Ground-state bootstrap of a ring of double wells

On the whole of ℝ⁴, with ħ = 1, H = ½(p_x² + p_y² + p_z² + p_w²) + V and
  V = −(x² + y² + z² + w²) + (x⁴ + y⁴ + z⁴ + w⁴) + 0.1[(x − w)⁴ + (x − y)⁴ + (y − z)⁴ + (z − w)⁴].
Bound the ground energy E₀ on both sides.

Bounds, including derived ones, are rounded outwards (lower ones down, upper ones up). Widths, growth factors and percentages come from the printed numbers, and keep two significant digits.

Expanded, V = 1.2x⁴ − 0.4x³y − 0.4x³w + 0.6x²y² + 0.6x²w² − 0.4xy³ − 0.4xw³ + 1.2y⁴ − 0.4y³z + 0.6y²z² − 0.4yz³ + 1.2z⁴ − 0.4z³w + 0.6z²w² − 0.4zw³ + 1.2w⁴ − x² − y² − z² − w². The ground state is invariant under (x, y, z, w) → (−x, −y, −z, −w), (y, w) → (w, y), (x, z) → (z, x) and (x, y, z, w) → (y, x, w, z). The partial derivatives of V are
  V_x = 4.8x³ − 1.2x²y − 1.2x²w + 1.2xy² + 1.2xw² − 0.4y³ − 0.4w³ − 2x
  V_y = −0.4x³ + 1.2x²y − 1.2xy² + 4.8y³ − 1.2y²z + 1.2yz² − 0.4z³ − 2y
  V_z = −0.4y³ + 1.2y²z − 1.2yz² + 4.8z³ − 1.2z²w + 1.2zw² − 0.4w³ − 2z
  V_w = −0.4x³ + 1.2x²w − 1.2xw² − 0.4z³ + 1.2z²w − 1.2zw² + 4.8w³ − 2w
Stationarity, ⟨[H, O]⟩ = 0, gives
  O = xp_x: ⟨p_x²⟩ = 4.8⟨x⁴⟩ − 1.2⟨x³y⟩ − 1.2⟨x³w⟩ + 1.2⟨x²y²⟩ + 1.2⟨x²w²⟩ − 0.4⟨xy³⟩ − 0.4⟨xw³⟩ − 2⟨x²⟩
So E₀ = ⟨ε⟩, with ε = 3.6x⁴ − 1.2x³y − 1.2x³w + 1.8x²y² + 1.8x²w² − 1.2xy³ − 1.2xw³ + 3.6y⁴ − 1.2y³z + 1.8y²z² − 1.2yz³ + 3.6z⁴ − 1.2z³w + 1.8z²w² − 1.2zw³ + 3.6w⁴ − 2x² − 2y² − 2z² − 2w².

Every state has ⟨O†O⟩ ≥ 0, and the ground state also has ⟨O†[H, O]⟩ ≥ 0, as O cannot lower its energy. For O = ∂_x + W, with a polynomial W, these are ⟨P⟩ ≥ 0 and ⟨N⟩ ≥ 0, where
  P = xV_x + W² − W_x, N = ½V_xx − 2WV_x + 0.5|∇W|², and likewise in the other variables.

From below:
  O = ∂_x + 1.1x − 0.2y − 0.2w: P₁ = 4.8x⁴ − 1.2x³y − 1.2x³w + 1.2x²y² + 1.2x²w² − 0.4xy³ − 0.4xw³ − 0.79x² − 0.44xy − 0.44xw + 0.04y² + 0.08yw + 0.04w² − 1.1
  O = ∂_y − 0.2x + 1.1y − 0.2z: P₂ = −0.4x³y + 1.2x²y² − 1.2xy³ + 4.8y⁴ − 1.2y³z + 1.2y²z² − 0.4yz³ + 0.04x² − 0.44xy + 0.08xz − 0.79y² − 0.44yz + 0.04z² − 1.1
  O = ∂_z − 0.2y + 1.1z − 0.2w: P₃ = −0.4y³z + 1.2y²z² − 1.2yz³ + 4.8z⁴ − 1.2z³w + 1.2z²w² − 0.4zw³ + 0.04y² − 0.44yz + 0.08yw − 0.79z² − 0.44zw + 0.04w² − 1.1
  O = ∂_w − 0.2x − 0.2z + 1.1w: P₄ = −0.4x³w + 1.2x²w² − 1.2xw³ − 0.4z³w + 1.2z²w² − 1.2zw³ + 4.8w⁴ + 0.04x² + 0.08xz − 0.44xw + 0.04z² − 0.44zw − 0.79w² − 1.1
  ε − 0.5P₁ − 0.5P₂ − 0.5P₃ − 0.5P₄ = 1.2x⁴ − 0.4x³y − 0.4x³w + 0.6x²y² + 0.6x²w² − 0.4xy³ − 0.4xw³ + 1.2y⁴ − 0.4y³z + 0.6y²z² − 0.4yz³ + 1.2z⁴ − 0.4z³w + 0.6z²w² − 0.4zw³ + 1.2w⁴ − 1.645x² + 0.44xy − 0.08xz + 0.44xw − 1.645y² + 0.44yz − 0.08yw − 1.645z² + 0.44zw − 1.645w² + 2.2
This is 0.42 plus a sum of squares, whose exact Gram matrix has size 11.
Hence E₀ ≥ 0.42.

From above:
  O = ∂_x + 2.8x − 0.1y − 0.1w: N₅ = −26.88x⁴ + 7.68x³y + 7.68x³w − 6.96x²y² − 0.48x²yw − 6.96x²w² + 2.48xy³ + 0.24xy²w + 0.24xyw² + 2.48xw³ − 0.08y⁴ − 0.08y³w − 0.08yw³ − 0.08w⁴ + 18.4x² − 1.6xy − 1.6xw + 0.6y² + 0.6w² + 2.93
  O = ∂_y − 0.1x + 2.8y − 0.1z: N₆ = −0.08x⁴ + 2.48x³y − 0.08x³z − 6.96x²y² + 0.24x²yz + 7.68xy³ − 0.48xy²z + 0.24xyz² − 0.08xz³ − 26.88y⁴ + 7.68y³z − 6.96y²z² + 2.48yz³ − 0.08z⁴ + 0.6x² − 1.6xy + 18.4y² − 1.6yz + 0.6z² + 2.93
  O = ∂_z − 0.1y + 2.8z − 0.1w: N₇ = −0.08y⁴ + 2.48y³z − 0.08y³w − 6.96y²z² + 0.24y²zw + 7.68yz³ − 0.48yz²w + 0.24yzw² − 0.08yw³ − 26.88z⁴ + 7.68z³w − 6.96z²w² + 2.48zw³ − 0.08w⁴ + 0.6y² − 1.6yz + 18.4z² − 1.6zw + 0.6w² + 2.93
  O = ∂_w − 0.1x − 0.1z + 2.8w: N₈ = −0.08x⁴ − 0.08x³z + 2.48x³w + 0.24x²zw − 6.96x²w² − 0.08xz³ + 0.24xz²w − 0.48xzw² + 7.68xw³ − 0.08z⁴ + 2.48z³w − 6.96z²w² + 7.68zw³ − 26.88w⁴ + 0.6x² − 1.6xw + 0.6z² − 1.6zw + 18.4w² + 2.93
  −ε − 0.16N₅ − 0.16N₆ − 0.16N₇ − 0.16N₈ = 0.7264x⁴ − 0.4256x³y + 0.0256x³z − 0.4256x³w + 0.4272x²y² − 0.0384x²yz + 0.0768x²yw − 0.0384x²zw + 0.4272x²w² − 0.4256xy³ + 0.0768xy²z − 0.0384xy²w − 0.0384xyz² − 0.0384xyw² + 0.0256xz³ − 0.0384xz²w + 0.0768xzw² − 0.4256xw³ + 0.7264y⁴ − 0.4256y³z + 0.0256y³w + 0.4272y²z² − 0.0384y²zw − 0.4256yz³ + 0.0768yz²w − 0.0384yzw² + 0.0256yw³ + 0.7264z⁴ − 0.4256z³w + 0.4272z²w² − 0.4256zw³ + 0.7264w⁴ − 1.136x² + 0.512xy + 0.512xw − 1.136y² + 0.512yz − 1.136z² + 0.512zw − 1.136w² − 1.8752
This is −3.16 plus a sum of squares, whose exact Gram matrix has size 11.
Hence E₀ ≤ 3.16.

Give weight 1 to x, y, z and w and weight 2 to each momentum. Both conditions, for all O up to a total weight, and stationarity, for products of two such O, form a semidefinite program in the moments. Its least and greatest ⟨H⟩ bound E₀, and its duals are checked exactly. The width between the bounds is relative to the zero-point energy, E₀ − min V ≈ 2.82.

constraints | free moments | lower | upper | width | seconds
⟨V⟩ with position moments only | 11 | −1.0001 | none | — | 0.06
weight 2, without ⟨O†[H, O]⟩ ≥ 0 | 11 | 0.65 | none | — | 0.09
weight 2 (19 operators) | 11 | 0.65 | 3.07 | 0.86 | 0.1
weight 3 (55 operators) | 32 | 1.800 | 2.05 | 0.089 | 0.5
weight 4 (140 operators) | 77 | 1.82044 | 1.8265 | 0.0021 | 2
weight 5 (316 operators) | 174 | 1.8205994 | 1.820621 | 7.7×10⁻⁶ | 20

Trial states give E₀ ≤ 1.879 (Hartree product) and E₀ ≤ 1.8206027 (20 oscillator states a variable). The bootstrap's upper bound passes the first at weight 4.

With constraints left out at weight 4, each bound's distance from the opposite end of the best interval, [1.8205994, 1.8206027], grows by the factor in brackets:

restriction | lower | upper
momenta appear in no product | 1.782 (×240) | 3.01 (×200)
no product of two momenta | 1.8193 (×8.0) | 1.8274 (×1.2)
no O above weight 2 mixes variables | 1.729 (×560) | 2.06 (×41)
⟨O†O⟩ only without momenta | 0.93 (×5500) | 2.26 (×74)
⟨O†O⟩ only to weight 3 | 1.803 (×110) | 1.921 (×17)

The same constraints bound other means. The further columns are uncertified.

mean of | certified at weight 4 | a loose optimum at weight 2, without ⟨O†[H, O]⟩ ≥ 0 | Hartree product state
x² | [0.3264, 0.3289] | 0.4914 | 0.31
xy | [0.0414, 0.0437] | 0.093 | 0 within 10⁻⁴
yw | [0.0142, 0.0168] | 0.050 | 0 within 10⁻⁴
x⁴ | [0.2796, 0.2809] | 0.2544 | 0.26
p_x² | [0.8256, 0.8274] | 0.55 | 0.83

The loose optimum has ⟨x⁴⟩/⟨x²⟩² = 1.05, while the true ratio is in [2.584, 2.637]. O = x + y + z + w − 0.09x³ − 0.02x²y − 0.02x²w − 0.02xy² − 0.01xyz − 0.01xyw − 0.01xzw − 0.02xw² − 0.09y³ − 0.02y²z − 0.02yz² − 0.01yzw − 0.09z³ − 0.02z²w − 0.02zw² − 0.09w³ has zero mean, ⟨O[H, O]⟩ ≤ 1.6288 and ⟨O²⟩ ≥ 1.3976, so E₁ − E₀ ≤ 1.166 (diagonalization gives 1.149). A Gaussian with variances 0.29, 0.29, 0.29 and 0.29 gives E₀ ≤ 1.978, above the best upper bound by 5.6% of the zero-point energy.